Sn–H stretches of iodostannane with 3 quanta

In iodostannane (SMILES [SnH3][I]), take 3 Sn–H bonds that share their Sn atom, and no other motion. With Δrᵢ a bond's extension and Morse parameters a = 1.33 Å⁻¹, let xᵢ = aᵢΔrᵢ ∈ ℝ, pᵢ = −i∂/∂xᵢ and yᵢ = 1 − exp(−xᵢ). Masses, angles and B3LYP/def2-SVP force constants, rounded, give in cm⁻¹

H = 29.8(p₁² + p₂² + p₃²) − 0.18(p₁p₂ + p₁p₃ + p₂p₃) + 30900(y₁² + y₂² + y₃²) − 160(y₁y₂ + y₁y₃ + y₂y₃).

With eigenvalues E₀ ≤ E₁ ≤ … counted by multiplicity, enclose the cluster E₁₀ to E₁₉, in which the bonds share 3 quanta. All claims are about this model, not about experiment.

Bounds, including derived ones and the highest Ritz value, are rounded outwards (lower ones down, upper ones up), and the fraction paid for each cross term is rounded up. Percentages come from the printed numbers.

Uncoupled, the Morse levels are 1919.187(v + ½) − 29.8(v + ½)². In products of those states the cluster's diagonal energies are 8255.8 for |300⟩, |030⟩, |003⟩; 8374.7 for |210⟩, |201⟩, |120⟩, |102⟩, |021⟩, |012⟩; 8434.2 for |111⟩. Moving one quantum gives elements such as ⟨300|H|210⟩ = −8.5, ⟨210|H|201⟩ = −5.1, ⟨210|H|120⟩ = −9.8 and ⟨210|H|111⟩ = −7.1; for harmonic bonds 1 and 2 with a single quantum it would be −0.09·32.20 − 80/32.20 = −5.4, where 32.20 is √(30900/29.8). The eigenvalues of this block are the usual local-mode estimate, and are not bounds.

To count levels, pay for each cross term out of its two squares (2|ab| ≤ a² + b²). That leaves 0.992 of the pᵢ² terms and 0.994 of the yᵢ² terms, so H is at least a sum of Morse oscillators with levels 1905.752(v + ½) − 29.5616(v + ½)². It gives E₁₀ ≥ 8198.9, which is 55.4 too low. But it has just 20 states with at most 3 quanta, and the lowest of the others, |004⟩, proves E₂₀ ≥ 9868.2.

That is 1430 above the highest Ritz value in those 20 products, 8438.04, so Temple's inequality, with that Ritz vector's variance, gives E₁₉ ≥ 8438.01. For the other levels it would divide by spacings inside the cluster. Lehmann's method needs only the outer gap: if (H − λ)(H − 9868.2) is negative on a j-dimensional space, then E_(20−j) > λ. The table gives the distance between Lehmann's and Ritz's bounds before rounding (but with their floating-point margins), for three levels and for the widest in the cluster, which is also given relative to the cluster's spread of 184.

quanta in the basis | functions | E₀ | E₁₀ | E₁₉ | widest | widest/spread | time
≤ 3 | 20 | 4.1×10⁻⁷ | 0.012 | 0.022 | 0.028 | 0.015% | 50 ms
≤ 5 | 56 | 1.7×10⁻⁷ | 0.00011 | 0.00017 | 0.00034 | 0.00018% | 90 ms
≤ 7 | 120 | 2.8×10⁻⁷ | 1.5×10⁻⁶ | 1.7×10⁻⁶ | 3.5×10⁻⁶ | 1.9×10⁻⁶% | 300 ms
≤ 9 | 220 | 4.0×10⁻⁷ | 1.4×10⁻⁷ | 1.4×10⁻⁷ | 1.7×10⁻⁷ | 9.2×10⁻⁸% | 800 ms

The best enclosures are 2856.31453 ≤ E₀ ≤ 2856.31454 and the following. The last column is the Ritz state's weight on products with all quanta in one bond, uncertified.

level | enclosure | block's eigenvalue | which is | weight
E₁₀ | [8254.32606, 8254.32607] | 8254.33067 | too high | 0.99
E₁₁, E₁₂ | [8254.64905, 8254.64906] | 8254.65667 | too high | 0.99
E₁₃ | [8357.22128, 8357.22129] | 8357.2343 | too high | 0.01
E₁₄, E₁₅ | [8367.01265, 8367.01266] | 8367.0276 | too high | 0.01
E₁₆, E₁₇ | [8383.53933, 8383.53934] | 8383.54901 | too high | 0.004
E₁₈ | [8389.75640, 8389.75641] | 8389.7667 | too high | 0.00
E₁₉ | [8438.01747, 8438.01748] | 8438.0305 | too high | 0.0002

The same calculation encloses the lower clusters. The lowest 3 levels of a cluster span [15.396, 15.397] with 1 quantum, [3.4673, 3.4674] with 2 and [0.32298, 0.32300] with 3. So for these Sn–H bonds the span provably shrinks from 1 to 3 quanta.

Gaps and ratios use the printed bounds unless stated. Intermediate decimals and uncertified values are each rounded from full precision.